Choosing N-representability conditions beyond P, Q and G: 8 electrons in 6 orbitals of the molecule CN=CN with its C1–N2–C3–N4 dihedral at 100°

The molecule C₂H₆N₂ (SMILES CN=CN, with its heavy atoms numbered from the left), turned about its N2–C3 bond so that the dihedral C1–N2–C3–N4 is 100° (from 175°). Bond lengths in Å: N2–C3 1.26. We keep 8 electrons in 6 localized RHF/6-31G* orbitals, and freeze the other 24. Filled in the mean field: 1 = σ(N2–C3), 2 = p(N2), 3 = p(N4), 4 = sp(N2) − sp(C3). Empty: 5 = π*(N2–C3), 6 = σ*(N2–C3).

H = Σ h_pq E_pq + ½ Σ (pq|rs)(E_pq E_rs − δ_qr E_ps), where E_pq = a_p†a_q + b_p†b_q, and a and b annihilate up and down electrons. Our bounds are for this finite model, defined by these rounded integrals, with h_pq = h_qp, (pq|rs) = (qp|rs) = (rs|pq) and all others zero. Repulsion integrals under 12 were replaced by their mean field. All energies are in millihartree.
h11 = −4548, h22 = −3585, h33 = −2643, h44 = −3621, h55 = −2969, h66 = −3078, h12 = −148, h13 = 23, h14 = 92, h15 = −37, h16 = −350, h23 = 1, h24 = −10, h25 = 40, h26 = −12, h34 = 63, h35 = 203, h36 = −8, h45 = 206, h46 = −66
(11|11) = 806, (11|22) = 569, (11|33) = 285, (11|44) = 564, (11|55) = 513, (11|66) = 725, (22|22) = 630, (22|33) = 243, (22|44) = 532, (22|55) = 404, (22|66) = 540, (33|33) = 612, (33|44) = 242, (33|55) = 367, (33|66) = 307, (44|44) = 596, (44|55) = 440, (44|66) = 538, (55|55) = 516, (55|66) = 528, (66|66) = 714
(12|12) = 68, (14|14) = 76, (15|15) = 26, (16|16) = 150, (24|24) = 38, (25|25) = 12, (26|26) = 30, (35|35) = 63, (45|45) = 97, (46|46) = 35, (56|56) = 44
(11|14) = −49, (11|15) = 19, (11|16) = 66, (11|24) = −18, (11|35) = −66, (11|36) = 12, (11|45) = −24, (11|46) = 36, (11|56) = 31, (22|12) = 35, (22|16) = 111, (22|24) = 13, (22|25) = −12, (22|26) = 12, (22|35) = −42, (22|45) = −87, (22|56) = 38, (33|12) = 16, (33|14) = −23, (33|16) = −34, (33|35) = 102, (33|36) = −16, (33|45) = 48, (33|46) = 13, (33|56) = −20, (44|14) = 22, (44|15) = −17, (44|16) = 80, (44|25) = −14, (44|35) = −54, (44|45) = −93, (44|56) = 36, (55|14) = −39, (55|16) = −27, (55|34) = −17, (55|35) = −45, (55|45) = 39, (55|46) = 24, (66|14) = −41, (66|15) = 21, (66|16) = 43, (66|35) = −66, (66|36) = 15, (66|45) = −15, (66|46) = 25, (66|56) = 20
(12|24) = 18, (12|26) = 29, (14|16) = 32, (14|25) = −12, (14|34) = 12, (14|45) = −50, (14|56) = −29, (15|46) = −16, (16|34) = 16, (16|45) = −78, (16|46) = −21, (16|56) = 28, (24|25) = −13, (25|45) = 15, (34|45) = −21, (45|46) = 23

How cheaply can we bound the energy E of the lowest singlet to within 0.1? The variational 2-RDM (two-electron reduced density matrix) lower bound, or bootstrap, is a semidefinite program. Its unknowns are the one- and two-body moments (expectation values), and it minimizes ⟨H⟩ under conditions that the true state meets. The moments that it finds, the minimizer, need not be those of any state. They can be taken real, and averaged over spin rotations. We start with the sum rules ⟨N⟩ = 8, ⟨E_pq N⟩ = 8⟨E_pq⟩ and ⟨S²⟩ = 0, and with ⟨O†O⟩ ≥ 0 for every O that removes two electrons (the P condition), adds two (Q) or moves one (G). At each step we try further conditions, going on to larger ones, up to a limit, if none gains much. We shortlist them by their results, and from that list keep the cheapest that meets the target, or else the cheapest that gains at least half as much as the best.

For orbital 1, say, α1 = a1†a1, β1 = b1†b1, α1′ = 1 − α1, n1 = E11, m1 = 2 − n1, S1 is its spin, and z1 and s1 project on zero and single occupation. A configuration lists the number of electrons in each orbital. The upper bound comes from a trial state, here the lowest singlet eigenvector, at −16805.806. Its main configurations, with their weights rounded down, are 222200 97.6%, 222020 0.88%, 122111 0.44%, 222110 0.29%, 220220 0.24%, 022202 0.23%. Numbers are computed in floating point unless they are called proved. Proved bounds are rounded outwards. Unproved energies and gains can be off by 1 in their last digit, as we round them so that they add up. Working uses the printed numbers, an expectation value given without working uses the unrounded moments, and a 0 may be a small number rounded.

Step 1. P, Q and G give −16806.816, which leaves a gap of 1.010. We show a few of the moments, rounded, in units of 10⁻⁵. We mostly pick ones that differ a lot from the trial state's, or that a test below depends on.
moment | meaning | trial state | minimizer
z3 | p(N4) empty | 253 | 271
m1n5 | holes in σ(N2–C3) times electrons in π*(N2–C3) | 563 | 936
n5n6 | electrons in π*(N2–C3) times electrons in σ*(N2–C3) | 528 | 1008
S3·S6 | spin correlation of p(N4) and σ*(N2–C3) | −1 | 33
E61² | a pair from σ(N2–C3) to σ*(N2–C3) | −9807 | −10395
E62² | a pair from p(N2) to σ*(N2–C3) | −2842 | −3977
E64E15 | electrons from orbital 4 to σ*(N2–C3) and from π*(N2–C3) to σ(N2–C3) | 29 | 170
Against the trial state, the minimizer changes the terms of H that move no electrons by +1.80. Among the others, it saves most on moving a pair from σ(N2–C3) to σ*(N2–C3) (−0.88), then a pair from p(N2) to σ*(N2–C3) (−0.34), then an electron from orbital 4 to π*(N2–C3) (−0.33).
With K = n5 + n6 electrons excited, ⟨K(K − 1)⟩/⟨K⟩ would be 1 for double excitations alone. It is 0.94 in the trial state and 1.16 in the minimizer, whose excitations come in larger bunches.

Erdahl's T1 condition is ⟨O†O + OO†⟩ ≥ 0 for any sum O of products of three annihilators. The three-body terms cancel. T2 is like T1, but for products of a creator followed by two annihilators. The negative eigenvalues of the whole T1 matrix, over spin orbitals, add up to −880 in those units, with most weight on products of the orbitals 166 (13%), 456 (12%), 156 (12%) and 146 (11%). Those of T2 add up to −8363, led by 5†16 (5%), 5†46 (5%), 4†15 (5%) and 4†16 (5%).

To find the numbered tests, we scan thousands of simple inequalities at the minimizer, and pick a few that it breaks, favouring short ones with a large estimated gain. For contrast, we sometimes add one that it meets.

(1) The spin of σ*(N2–C3) can couple to p(N4) only while that holds one electron, and S3·S6 is −¾ in a singlet and ¼ in a triplet. So S3·S6 ≤ ¼ s3.
⟨¼ s3 − S3·S6⟩ = ¼(39) − 33 = −23.25, which is impossible. The trial state gives 8.3. Mixing in 23.25/31.55 ≈ 74% of the trial state would repair it, so alone it can close at most that much of the gap.

(2) This tests the amplitude for moving two electrons from orbital 4 and π*(N2–C3) to σ(N2–C3) and σ*(N2–C3) with the T2 operators u = b1†a1a4, v = b1†a1a6 and w = b5†a1a6, writing (u,v) for ⟨u†v + vu†⟩.
(u,u) = ⟨α1β1′α4 + α1′β1α4′⟩ = ⟨β1′ − α1′β1′ + α1′α4′ − β1′α4′⟩ = 527 − 301 + 144 − 200 = 170
(v,v) = ⟨α1β1′α6 + α1′β1α6′⟩ = ⟨α1′ − α1′β1′ − α1′α6 + β1′α6⟩ = 527 − 301 − 514 + 312 = 24
(w,w) = ⟨α1β5′α6 + α1′β5α6′⟩ = ⟨α6 + α1′β5 − α1′α6 − β5α6⟩ = 580 + 257 − 514 − 295 = 28
(u,v) = ⟨−a6†a4α1′ + a6†a4β1′⟩ = −(−23) + 26 = 49
(u,w) = ⟨−a6†b1†b5a4⟩ = −103
(v,w) = ⟨b5†b1α1′ − b5†b1α6⟩ = −17 − (−30) = 13
For O = u − v + w, (O,O) = 170 + 24 + 28 − 2(49) + 2(−103) − 2(13) = −108, which is impossible. The trial state gives 75.

T2′ extends T2 by letting each of its two squares add its own single annihilators, on any of the same orbitals, to O. Braces limit O to some orbitals. Three sets in braces give the orbitals for each of O's three factors. Doublet or quartet limits O to that spin.
A condition's cost is its number of Lagrange multipliers: one for an equation or inequality, and r(r + 1)/2 for each spin block with r rows, which makes 2034 for P, Q and G. Its least eigenvalue is that of its matrix at the current minimizer, in the moments' units, with a row for each distinct product of operators. Its gain is the rise in the bound when we add it and solve again.
To search for good orbitals for a type of condition, we estimate the gains of many choices, solve with up to three of the most promising, and list the best. Other candidates may just take the orbitals of a numbered test. In all we solve with 18 conditions, and list 9.
condition | cost | least eigenvalue | gain
(1) alone | 1 | – | 0.012
(2) with any coefficients | 6 | −45 | 0.048
(1) for every choice of orbitals | 30 | – | 0.012
T2 on {4}†{1,6}{4,5} | 46 | −41 | 0.027
T2 on {1,5}†{1}{4,6} | 46 | −54 | 0.057
quartet T1 on {1,2,3,4,5} | 55 | 51 | 0.000
T1 on {1,5,6}{1,5,6}{4,5,6} | 163 | −64 | 0.131
T1 on {1,4,5,6} | 220 | −67 | 0.146
T2′ on {1,4,5}†{1}{1,5,6} | 297 | −68 | 0.161
We keep T1 on {1,5,6}{1,5,6}{4,5,6}, and the gap falls to 0.879.

Step 2.
moment | meaning | trial state | minimizer
m2 | holes in p(N2) | 101 | 193
m1n6 | holes in σ(N2–C3) times electrons in σ*(N2–C3) | 1458 | 1568
n5n6 | electrons in π*(N2–C3) times electrons in σ*(N2–C3) | 528 | 849
E61² | a pair from σ(N2–C3) to σ*(N2–C3) | −9807 | −10226
E64E15 | electrons from orbital 4 to σ*(N2–C3) and from π*(N2–C3) to σ(N2–C3) | 29 | 111
⟨K(K − 1)⟩/⟨K⟩ is 1.09, against 0.94 in the trial state.

The negative eigenvalues of T1 add up to −460, led by 166 (15%), 456 (14%), 156 (13%) and 155 (12%). Those of T2 add up to −5832, led by 4†15 (4%), 5†46 (4%), 4†16 (4%) and 6†56 (3%).

(3) This tests the amplitude for moving two electrons from orbital 4 and π*(N2–C3) to σ(N2–C3) and σ*(N2–C3) with the T2 operators u = b4†a1a6, v = b6†a5a6 and w = b5†a5a6.
(u,u) = ⟨α1β4′α6 + α1′β4α6′⟩ = ⟨α1′ − α1′β4′ − α1′α6 + β4′α6⟩ = 512 − 181 − 496 + 209 = 44
(v,v) = ⟨α5α6β6′ + α5′α6′β6⟩ = ⟨β6 + α5α6 − α5β6 − α6β6⟩ = 582 + 171 − 253 − 350 = 150
(w,w) = ⟨α5β5′α6 + α5′β5α6′⟩ = ⟨β5 − α5β5 + α5α6 − β5α6⟩ = 1699 − 1288 + 171 − 253 = 329
(u,v) = ⟨−a1†b6†b4a5⟩ = −77
(u,w) = ⟨−a5†b4†b5a1⟩ = −65
(v,w) = ⟨b6†b5 − b6†b5α5 − b6†b5α6⟩ = 51 − 83 − 23 = −55
For O = 4u + 2v + w, (O,O) = 16(44) + 4(150) + 329 + 16(−77) + 8(−65) + 4(−55) = −339, which is impossible. The trial state gives 201. So alone it can close at most 339/540 ≈ 63% of the gap.

We solve with 13 conditions, and list 8.
condition | cost | least eigenvalue | gain
(3) alone | 1 | – | 0.024
T1 on {1,2,3} | 37 | 98976 | 0.000
T2 on {4,6}†{6}{1,5} | 46 | −18 | 0.023
quartet T2 on {1,4,5,6}†{1,6}{5,6} | 78 | −31 | 0.168
T2 on {4,5,6}†{6}{1,5} | 99 | −24 | 0.044
T1 on {1,2}{4,6}{1,2,4,5} | 289 | −16 | 0.021
T2′ on {4,5,6}†{6}{1,5,6} | 297 | −24 | 0.061
T2′ on {1,4,5}†{1}{1,5,6} | 297 | −32 | 0.066
We keep quartet T2 on {1,4,5,6}†{1,6}{5,6}, and the gap falls to 0.711.

Step 3.
moment | meaning | trial state | minimizer
z2 | p(N2) empty | 29 | 51
m3n6 | holes in p(N4) times electrons in σ*(N2–C3) | 16 | 127
n5n6 | electrons in π*(N2–C3) times electrons in σ*(N2–C3) | 528 | 779
S2·S5 | spin correlation of p(N2) and π*(N2–C3) | −11 | −31
E61² | a pair from σ(N2–C3) to σ*(N2–C3) | −9807 | −10115

The negative eigenvalues of T1 add up to −353, led by 456 (16%), 166 (14%), 455 (12%) and 155 (8%). Those of T2 add up to −4849, led by 4†45 (4%), 5†46 (4%), 4†15 (3%) and 4†46 (3%).

(4) W = 8 S2·S5 + 3 S2·S4 vanishes unless p(N2) has an unpaired electron. If only orbital 5 has one too, W ≥ −6, and if only 4 has, W ≥ −9/4. If both have, W is 11/4 in the quartet and −25/4 or ¾ in the doublets. So W ≥ −(25/4) s2.
⟨(25/4) s2 + 8 S2·S5 + 3 S2·S4⟩ = (25/4)(58) + 8(−31) + 3(−17) = 63.5, so it holds. The trial state gives 128.

(5) This tests the amplitude for moving an electron from p(N2) to orbital 4 with the T2 operators u = b2†a2a5, v = b2†a2a6 and w = b4†a2a5.
(u,u) = ⟨α2β2′α5 + α2′β2α5′⟩ = ⟨α2′ − α2′β2′ − α2′α5 + β2′α5⟩ = 80 − 51 − 69 + 48 = 8
(v,v) = ⟨α2β2′α6 + α2′β2α6′⟩ = ⟨α2′ − α2′β2′ − α2′α6 + β2′α6⟩ = 80 − 51 − 49 + 49 = 29
(w,w) = ⟨α2β4′α5 + α2′β4α5′⟩ = ⟨α2′ − α2′β4′ − α2′α5 + β4′α5⟩ = 80 − 27 − 69 + 987 = 971
(u,v) = ⟨−a6†a5α2′ + a6†a5β2′⟩ = −(−6) + (−5) = 1
(u,w) = ⟨b4†b2α2′ − b4†b2α5⟩ = −10 − (−130) = 120
(v,w) = ⟨−a6†b4†b2a5⟩ = −30
For O = 7u − v − w, (O,O) = 49(8) + 29 + 971 − 14(1) − 14(120) + 2(−30) = −362, which is impossible. The trial state gives 146. So alone it can close at most 362/508 ≈ 71% of the gap.

We can ask that a few orbitals have a positive reduced density matrix, with only the electron numbers and spins that the other orbitals can complete. Its higher moments are new unknowns, shared with any other condition on those orbitals. A density matrix has a row for each allowed state. Higher moments are chosen to make the least eigenvalue as large as possible, even where kept conditions share them.
We solve with 31 conditions, and list 12. From a long list like this one we also drop some at random, but never the best of all.
condition | cost | least eigenvalue | gain
(5) alone | 1 | – | 0.006
(4) alone | 1 | – | 0.000
T1 on {1,2,3} | 37 | 98963 | 0.000
T2 on {2,4}†{2}{5,6} | 46 | −7.8 | 0.008
quartet T2 on {1,4,5,6}†{1,6}{4,6} | 78 | −15 | 0.052
T1 on {1,2,4,6} | 220 | −12 | 0.018
T1 on {6}{1,2,4,5}{1,2,4,5,6} | 231 | −15 | 0.026
T2′ on {1,4,5}†{1}{1,5,6} | 297 | −4.1 | 0.002
density matrix of {1,4,5,6} | 507 | −4.4 | 0.504
T2′ on {1,4,5,6}†{1,4}{4,6} | 744 | −32 | 0.113
T1 on {1,2,4,5,6} | 875 | −34 | 0.144
T2 on {1,2,4,5,6}†{1,6}{1,4,5} | 1865 | −46 | 0.302
The last addition has cut the gain of T2′ on {1,4,5}†{1}{1,5,6} from 0.066 to 0.002. We keep the density matrix of {1,4,5,6}, and the gap falls to 0.207.

Step 4.
moment | meaning | trial state | minimizer
z2 | p(N2) empty | 29 | 34
m2n5 | holes in p(N2) times electrons in π*(N2–C3) | 100 | 157
n5n6 | electrons in π*(N2–C3) times electrons in σ*(N2–C3) | 528 | 605
S2·S5 | spin correlation of p(N2) and π*(N2–C3) | −11 | −19
E61E54 | electrons from σ(N2–C3) to σ*(N2–C3) and from orbital 4 to π*(N2–C3) | 12566 | 12677
Against the trial state, the minimizer changes the terms of H that move no electrons by +0.659. Among the others, it saves most on moving two electrons from σ(N2–C3) and orbital 4 to π*(N2–C3) and σ*(N2–C3) (−0.174), then a pair from σ(N2–C3) to σ*(N2–C3) (−0.119), then a pair from p(N4) to π*(N2–C3) (−0.075).

The negative eigenvalues of T1 add up to −86, led by 166 (16%), 456 (15%), 455 (13%) and 256 (11%). Those of T2 add up to −1409, led by 1†25 (4%), 2†14 (4%), 4†25 (4%) and 2†25 (4%).

(6) This tests the amplitude for moving an electron from p(N2) to orbital 4 with the T2 operators u = b2†a2a5, v = b2†a1a5, w = b2†a4a5 and x = b4†a2a5.
(u,u) = ⟨α2β2′α5 + α2′β2α5′⟩ = ⟨α2′ − α2′β2′ − α2′α5 + β2′α5⟩ = 11
(v,v) = ⟨α1β2′α5 + α1′β2α5′⟩ = ⟨α1′ − α1′β2′ − α1′α5 + β2′α5⟩ = 414
(w,w) = ⟨β2′α4α5 + β2α4′α5′⟩ = ⟨α4′ − β2′α4′ + β2′α5 − α4′α5⟩ = 74
(x,x) = ⟨α2β4′α5 + α2′β4α5′⟩ = ⟨α2′ − α2′β4′ − α2′α5 + β4′α5⟩ = 947
(u,v) = ⟨−a2†a1 + a2†a1β2′ + a2†a1α5⟩ = −24
(u,w) = ⟨−a4†a2 + a4†a2β2′ + a4†a2α5⟩ = −14
(u,x) = ⟨b4†b2α2′ − b4†b2α5⟩ = 111
(v,w) = ⟨−a4†a1 + a4†a1β2′ + a4†a1α5⟩ = −68
(v,x) = ⟨−a1†b4†b2a2⟩ = 2
(w,x) = ⟨−a4†b4†b2a2⟩ = −112
For O = 10u + v + w − x, (O,O) = 100(11) + 414 + 74 + 947 + 20(−24) + 20(−14) − 20(111) + 2(−68) − 2(2) − 2(−112) = −361, which is impossible. The trial state gives 218. So alone it can close at most 361/579 ≈ 62% of the gap.

We solve with 16 conditions, and list 9.
condition | cost | least eigenvalue | gain
(6) alone | 1 | – | 0.005
(6) with any coefficients | 10 | −3.7 | 0.006
T1 on {1,2,4,5,6} | 875 | −7.5 | 0.013
T2′ on {1,2,5}†{2,5}{1,4,5,6} | 1771 | −7.5 | 0.028
T2 on {1,2,4,5,6}†{1,6}{1,4,5} | 1865 | −4.3 | 0.011
T1 on {1,4,5}{1,2,3,4,5}{2,3,4,5,6} | 1960 | −8.2 | 0.015
all of T1 | 2695 | −16 | 0.043
T2′ on {1,2,4,5} | 2928 | −11 | 0.029
quartet T2 | 4095 | −22 | 0.099
We keep quartet T2, and the gap falls to 0.108.

Step 5.
moment | meaning | trial state | minimizer
m2 | holes in p(N2) | 101 | 110
n5 | electrons in π*(N2–C3) | 3232 | 3263
n6 | electrons in σ*(N2–C3) | 1100 | 1117
E61² | a pair from σ(N2–C3) to σ*(N2–C3) | −9807 | −9860
E61E54 | electrons from σ(N2–C3) to σ*(N2–C3) and from orbital 4 to π*(N2–C3) | 12566 | 12658

The negative eigenvalues of T1 add up to −3, led by 166 (70%), 456 (15%), 156 (7%) and 155 (2%). Those of T2 add up to −93, led by 3†34 (6%), 1†26 (5%), 1†36 (4%) and 1†16 (4%).

condition | cost | least eigenvalue | gain
all of T1 | 2695 | −1.4 | 0.003
T2′ on {1,2,3,4,5,6}†{4,5,6}{1,3,5,6} | 10263 | −8.5 | 0.042
We keep T2′ on {1,2,3,4,5,6}†{4,5,6}{1,3,5,6}, and the gap falls to 0.066.

These five additions cost 15106, and meet the target. Leaving out each addition in turn would lose 0.000, 0.000, 0.047, 0.011 and 0.042. So quartet T2, the costliest that the target can spare, could now be dropped, which would save 4095 and leave a gap of 0.077. For comparison, P, Q and G would leave 0.525 with all of T1 at a cost of 2695, or 0.013 with all of T2′ at a cost of 30201.

For the conditions that we kept, the Lagrange multipliers write H as a constant plus terms with nonnegative expectation values (a sum-of-squares certificate, too long to print). Rounding them and the trial state, checking in exact arithmetic and rounding the result outwards proves −16805.872 ≤ E ≤ −16805.805.
Evaluating the certificate in the trial state shows where the remaining gap is, rounded so as to add up: 0.008 in P, 0.005 in Q, 0.007 in G, 0.024 in the density matrix of {1,4,5,6}, 0.004 in quartet T2 and 0.018 in T2′ on {1,2,3,4,5,6}†{4,5,6}{1,3,5,6}. The other conditions have under 0.001 each.